How low can the lattice energy of rigid-ion SiNF be, over all crystal structures?

Ions are modelled as classical hard spheres with central point charges: Si⁴⁺ of radius 0.35 Å, N³⁻ of radius 1.45 Å and F⁻ of radius 1.35 Å. Two ions that don't overlap have the energy Z_i Z_j/r, with r in Å, so the unit is e²/(4πε₀ Å), about 14.4 eV. The radii only define a model, which needn't reproduce a real compound. Bound E₀, the infimum of the Ewald energy per formula unit over all periodic arrangements with the composition SiNF, at any density and with any cell.

Bounds are rounded outwards (lower ones down, upper ones up). Gaps come from the printed bounds.

Onsager spreads each charge over its ion's surface. By Newton's theorem no pair energy changes, and the total with the self-energies Z²/(2R) is a nonnegative field energy. So E₀ ≥ −(16/0.35 + 9/1.45 + 1/1.35)/2 ≈ −(45.7143 + 6.2069 + 0.7407)/2 ≥ −26.4. Shells of like sign may overlap, since that only lowers their repulsion. So the cations' shells can grow by δ if the anions' shrink by δ. The best δ solves 16/(0.35 + δ)² = 9/(1.45 − δ)² + 1/(1.35 − δ)², and δ = 0.65 gives E₀ ≥ −(16/1 + 9/0.8 + 1/0.7)/2 ≈ −(16 + 11.25 + 1.4286)/2 ≥ −14.34.

The contact distances are Si–Si 0.7, Si–N 1.8, Si–F 1.7, N–N 2.9, N–F 2.8, F–F 2.7, and the radius ratios are 0.24 and 0.26. Each structure type (or its antitype) below has its free parameters tuned within a range and is shrunk until ions touch. Only the nearest shells are listed.
type | N around Si | F around Si | touching, to 0.5% | volume (Å³) | E, at most
PbFCl (c/a = 1.4) | 4 at 2.13, 8 at 4.62 | 1 at 2.49, 4 at 3.19 | N–N, N–F | 48.3 | −9.62
half-Heusler | 4 at 2.42, 12 at 4.64 | 4 at 2.42, 12 at 4.64 | N–F | 43.9 | −8.93
The first is P4/nmm (origin choice 1) with a = 4.101 and c/a = 1.4, Si at (0, 1/2, 0.1), N at (0, 0, 0), F at (0, 1/2, 0.667).
The PbFCl type lies 4.72 above the better smearing bound. No shells overlap in it, so all of that is field energy.

More generally, replace each pair energy by a smooth h_ij(r) that is no larger beyond contact. If the matrix of Fourier transforms ĥ_ij(k) is positive semidefinite, the sum of h over all pairs and self-pairs is a sum of squares over k, so E₀ ≥ −[h_SiSi(0) + h_NN(0) + h_FF(0)]/2. A semidefinite program takes h_ij as a Gaussian-smoothed pair energy plus a polynomial in r² times a Gaussian, and interval arithmetic verifies it. Its dual is the relaxed optimum, a set of neighbour shells (uncertified, and counted only above 0.02 neighbours) that no crystal need have. Gaps are relative to the best lattice energy found.
method | N touching Si | F touching Si | h_SiSi(0), h_NN(0), h_FF(0) | lower bound | gap | seconds (per Gaussian width)
ionic radii | – | – | 45.714, 6.207, 0.741 | −26.4 | 174% | –
shifted radii | – | – | 16.000, 11.250, 1.429 | −14.34 | 49% | –
degree 3 | 3.85 | 1.34 | 11.350, 11.150, 1.404 | −11.96 | 24% | 0.5
degree 7 | 3.47 | 1.23 | 11.322, 10.577, 1.332 | −11.62 | 21% | 0.8
degree 15 | 3.43 | 1.22 | 11.310, 10.545, 1.329 | −11.60 | 21% | 1.9
degree 23 | 3.43 | 1.22 | 11.311, 10.542, 1.329 | −11.60 | 21% | 2.5
So −11.60 ≤ E₀ ≤ −9.62.

nearest shells | relaxed optimum | PbFCl type
Si around Si | 9.67 at 3.27, 4.26 at 3.98 | 4 at 3.12, 4 at 4.10
N around Si | 3.43 at 1.80, 13.8 at 3.72 | 4 at 2.13, 8 at 4.62
F around Si | 1.22 at 1.70, 5.19 at 3.61 | 1 at 2.49, 4 at 3.19
N around N | 10.8 at 2.90, 11.5 at 4.45 | 4 at 2.90, 4 at 4.10
F around N | 4.68 at 2.80, 3.78 at 4.34 | 4 at 2.80, 4 at 4.34
F around F | 2.72 at 4.23, 14.6 at 6.51 | 4 at 3.48, 4 at 4.10
Without the hard cores between like charges, the bound falls to −12.82, and the optimum has N–N pairs at 2.12 and N–F pairs at 1.98.